Delsarte–Yudin bounds for 66 pure states on ℂP² with the Gaussian core exp(−6r²)

N = 66 pure states of a system with 3 levels act as classical particles. Unit vectors x and y have the distance r = √(1 − |⟨x,y⟩|²). The energy E sums exp(−6r²) over all 2145 pairs, and E₀ is its minimum.

Bounds are rounded outwards (lower ones down, upper ones up). Gaps come from the printed bounds, and shares of the gap are rounded so that they add up.

With t = |⟨x,y⟩|², a pair has f(t) = exp(6t − 6). The zonal polynomials of ℂP² are P₁ = (3t − 1)/2, P₂ = (10t² − 8t + 1)/3, P₃ = (35t³ − 45t² + 15t − 1)/4, P₄ = (126t⁴ − 224t³ + 126t² − 24t + 1)/5, P₅ = (462t⁵ − 1050t⁴ + 840t³ − 280t² + 35t − 1)/6, … By the addition theorem, each structure factor S_k = 1 + (1/33) Σ_pairs P_k(t) is a sum of squares. For h = Σ c_k P_k,
E = 2178 c₀ − 33 h(1) + Σ_pairs (f − h) + 33 Σ_(k≥1) c_k S_k,
so E₀ ≥ 2178 c₀ − 33 h(1) if h ≤ f and c₁, c₂, … ≥ 0.

Where should h touch f? The uniform moments are ⟨t^j⟩ = 1/3, 1/6, 1/10, 1/15, 1/21, 1/28, … If S₁ to S_m vanished, a particle's 65 partners would have Σ t^j = 66⟨t^j⟩ − 1 = 21, 10, 28/5, 17/5, 15/7, 19/14, … up to j = m. Rule m, the Gauss or Radau quadrature for these sums, puts w partners at each root t of a polynomial. As f's derivatives are nonnegative, its Hermite interpolant there is an h ≤ f. Each has c_k ≥ 0, and proves E₀ ≥ 33 Σ w f. The last column is the rule's own 1 + Σ w P_(m+1)(t), which no real configuration can make negative. All entries are calculated from the unrounded t and w.
m | polynomial | t (w) | f(t) | lower bound | S_(m+1)
1 | 65t − 21 | 0.323 (65) | 0.01722 | 36.9 | −11
2 | t(21t − 10) | 0 (20.9), 10/21 (44.1) | 0.002479, 0.04316 | 64.5 | −7.3
3 | 95t² − 70t + 8 | 0.141 (38.99), 0.595 (26.01) | 0.005791, 0.08825 | 83.19 | −2.9
4 | t(40t² − 35t + 6) | 0 (9.17), 0.234 (36.34), 0.641 (19.5) | 0.002479, 0.01009, 0.1160 | 87.488 | −0.61
5 | 175t³ − 165t² + 35t − 1 | 0.034 (13.7), 0.261 (32.86), 0.648 (18.45) | 0.003035, 0.01190, 0.1208 | 87.794 | 3.7
At m = 6, the rule has a root outside (0, 1). Rule 5 has S₇ = 1.3, S₈ = −1.5, S₉ = 2.0, S₁₀ = 0.93, S₁₁ = 1.3.

For an explicit h of degree 4, round the nodes to 0, 0.25, 0.25, 0.65, 0.65 (doubled where h is tangent). Calculated unrounded and shown to 6 decimals, f's divided differences are
order 0: 0.002479, 0.011109, 0.011109, 0.122456, 0.122456
order 1: 0.034521, 0.066654, 0.278369, 0.734739
order 2: 0.128532, 0.529287, 1.140925
order 3: 0.616545, 1.529096
order 4: 1.403924
h = 0.002479 + 0.034521t + 0.128532t(t − 0.25) + 0.616545t(t − 0.25)² + 1.403924t(t − 0.25)²(t − 0.65)
= 0.002479 − 0.016112t + 0.36428t² − 0.997968t³ + 1.403924t⁴
= 0.051619 + 0.212217 P₁ + 0.265867 P₂ + 0.171188 P₃ + 0.055711 P₄.
Here f − h = t(t − 0.25)²(t − 0.65)² f⁽⁵⁾(ξ)/120 ≥ 0, h(1) = 0.7566 and E₀ ≥ 87.45.

Rule 5 violates S₈ ≥ 0. Linear programs go further, with h ≤ f proved in interval arithmetic.
degree | k > 5 held at S_k ≈ 0 | nearest shells t (w) with w ≥ 0.01, uncertified | lower bound | next S_k ≤ −0.002 (k ≤ 20) | seconds
8 | 8 | 0.105 (11.62), 0.277 (28.77), 0.649 (18.22) | 87.817 | – | 0.06

The best of 1000 numerical descents has, numerically, 8 kinds of site, with t from 0.0002 to 0.723. Its verified energy gives 87.817 ≤ E₀ ≤ 88.255. Random positions average 117.10, so the correlation energy (the amount that the upper bound saves) is 28.85. Relative to the correlation energy, the gap is 178% at degree 1, 82% at 2, 18% at 3, 2.7% at 4, 1.6% at 5 and 1.5% at 8.

Of the remaining gap of 0.438, Σ (f − h) supplies 22.5% (all shares are uncertified, and from unrounded values). Here the trial's pairs are assigned to the relaxed optimum's nearest shell in t:
r | partners, relaxed | partners, trial | share of gap
0.593 | 18.2 | 18.82 | 19.4%
0.851 | 28.8 | 27.27 | 2.5%
0.946 | 11.6 | 12.18 | 0.3%
1.000 | 6.39 | 6.73 | 0.3%
The S_k supply 77.5%. Forbidding P_k at degree 8 adds the last column to the relative gap. A 0 means zero within the solvers' tolerance.
k | c_k | relaxed S_k | trial S_k | share of gap | loss
1 | 0.219 | 0 | 5.1×10⁻⁵ | 0.1% | 269%
2 | 0.283 | 0 | 0.00031 | 0.6% | 154%
3 | 0.195 | 0 | 0.0021 | 3.2% | 71%
4 | 0.0810 | 0 | 0.029 | 17.6% | 13%
5 | 0.0174 | 0 | 0.41 | 53.8% | 0.50%
6 | 0 | 3.9 | 3.2 | 0% | 0
7 | 0 | 0.60 | 0.56 | 0% | 0
8 | 0.000627 | 0 | 0.46 | 2.2% | 0.080%

No slack term can exceed the gap, so a ground state has S₁ ≤ 0.438/(33c₁) ≤ 0.061.